Six quantum particles joined as a network of 10 bonds: bounds from springs

Six distinguishable particles of mass 1 move in the three-dimensional continuum at zero total momentum. They are bonded along 13, 14, 16, 23, 24, 34, 35, 36, 45, 56, and H = Σpᵢ²/2mᵢ + Σ_bonds v(r), with ħ = 1. Bound the ground-state energy E for v = −1/r and v = r³.

Bounds are rounded outwards (lower ones down, upper ones up), and the constants in their formulas in the safe direction. Percentages come from the printed numbers.

If the kinetic energy is at least Σap², with each p conjugate to its bond, then E is at least the sum of the lowest levels e(a) of ap² + v. The naive split divides each particle's 1/2m equally among its bonds. Any springs kr²/2 on the bonds give a split that wastes nothing: if their ground state has ⟨r²⟩ = (3/2)D on a bond, then a = kD²/2 and p = Σₗ⟨rₗ·r⟩pₗ/⟨r²⟩ (optimized Hall–Post). In the tables D, a and e are rounded down in turn, and sums count each bond of a row. For k = 1 the normal modes' z = ω² solve (z − 3)(z − 6)(z³ − 11z² + 37z − 37) = 0, and are 1.83, 3, 3.69, 5.48, 6, so Σω = ΣD ≈ 9.796.
bonds | naive a | D | a
13, 35 | 1/6 + 1/10 = 4/15 | 0.932648 | 0.434916
14, 45 | 1/6 + 1/8 = 7/24 | 0.985910 | 0.486009
16, 56 | 1/6 + 1/6 = 1/3 | 1.023226 | 0.523495
23 | 1/4 + 1/10 = 7/20 | 1.046545 | 0.547628
24 | 1/4 + 1/8 = 3/8 | 1.063984 | 0.566030
34 | 1/10 + 1/8 = 9/40 | 0.864443 | 0.373630
36 | 1/10 + 1/6 = 4/15 | 0.937583 | 0.439530

For v = −1/r, scaling gives e(a) = −0.25/a. The best springs obey k ∝ 1/D^(3/2), solved by iteration (0.05 s) and rounded.
bond | naive e | e at k = 1 | tuned k | D | a | e
13 (×2) | −0.9375 | −0.5749 | 0.88 | 1.0206 | 0.4583 | −0.5455
14 (×2) | −0.8572 | −0.5144 | 0.79 | 1.0984 | 0.4765 | −0.5247
16 (×2) | −0.7500 | −0.4776 | 0.72 | 1.1670 | 0.4902 | −0.5100
23 | −0.7143 | −0.4566 | 0.62 | 1.2876 | 0.5139 | −0.4865
24 | −0.6667 | −0.4417 | 0.6 | 1.3196 | 0.5224 | −0.4786
34 | −1.1112 | −0.6692 | 1 | 0.9371 | 0.4390 | −0.5695
36 | −0.9375 | −0.5688 | 0.86 | 1.0377 | 0.4630 | −0.5400
Summing over bonds gives E ≥ −8.5191 (naive), −5.2701 (k = 1) and −5.2350 (tuned k). Parabolas α + 0.129 kr²/2 that touch v lie above it, so envelope theory gives Σα + (3/2)Σω ≤ −6.9766 + 12.9484 × √0.129, and E ≤ −2.3259. A Gaussian with variances sD has ⟨H⟩ ≤ 3.2371/s − 7.5844/√s, so E ≤ −4.4424 at s = 0.729. Write it as exp(−ρ²/4s). Any function of this hyperradius ρ sees at most −0.86323∇² − 27.876/ρ in 15 dimensions, the operator that reproduces those terms, so E ≤ −4.5928. A sum of 50 Gaussians reaches −4.8326 (7.3 s).
Thus −5.2350 ≤ E ≤ −4.8326. Relative to the best upper bound, the three splits fall short by 76%, 9.1% and 8.3%, and the envelope misses by 52%. Tuning the springs closes 8% of the gap left at k = 1.

For v = r³, scaling gives e(a) ≥ 3.45056 a^(3/5). The best springs obey k ∝ √D, solved by iteration (0.05 s) and rounded.
bond | naive e | e at k = 1 | tuned k | D | a | e
13 (×2) | 1.561 | 2.09378 | 0.94 | 0.955993 | 0.429543 | 2.07822
14 (×2) | 1.647 | 2.23808 | 0.97 | 1.005142 | 0.490000 | 2.24909
16 (×2) | 1.784 | 2.34011 | 0.98 | 1.039352 | 0.529323 | 2.35571
23 | 1.837 | 2.40425 | 0.99 | 1.056543 | 0.552560 | 2.41722
24 | 1.915 | 2.45241 | 1 | 1.071196 | 0.573730 | 2.47237
34 | 1.409 | 1.91141 | 0.91 | 0.888466 | 0.359164 | 1.86666
36 | 1.561 | 2.10708 | 0.95 | 0.958472 | 0.436367 | 2.09797
Summing over bonds gives E ≥ 16.706 (naive), 22.21909 (k = 1) and 22.22026 (tuned k). Parabolas α + 2.92 kr²/2 that touch v lie below it, so envelope theory gives Σα + (3/2)Σω ≥ −4.127 + 14.430 × √2.92, and E ≥ 20.530. A Gaussian with variances sD has ⟨H⟩ ≤ 3.60773/s + 63.6686 s^(3/2), so E ≤ 22.295 at s = 0.27. Functions of its hyperradius see at most −0.962062∇² + 1.04471 ρ³ in 15 dimensions, so E ≤ 22.273. A sum of 50 Gaussians reaches 22.249 (7.6 s).
Thus 22.22026 ≤ E ≤ 22.249. Relative to the best upper bound, the three splits fall short by 25%, 0.13% and 0.13%, and the envelope misses by 7.7%. Tuning the springs closes 4% of the gap left at k = 1.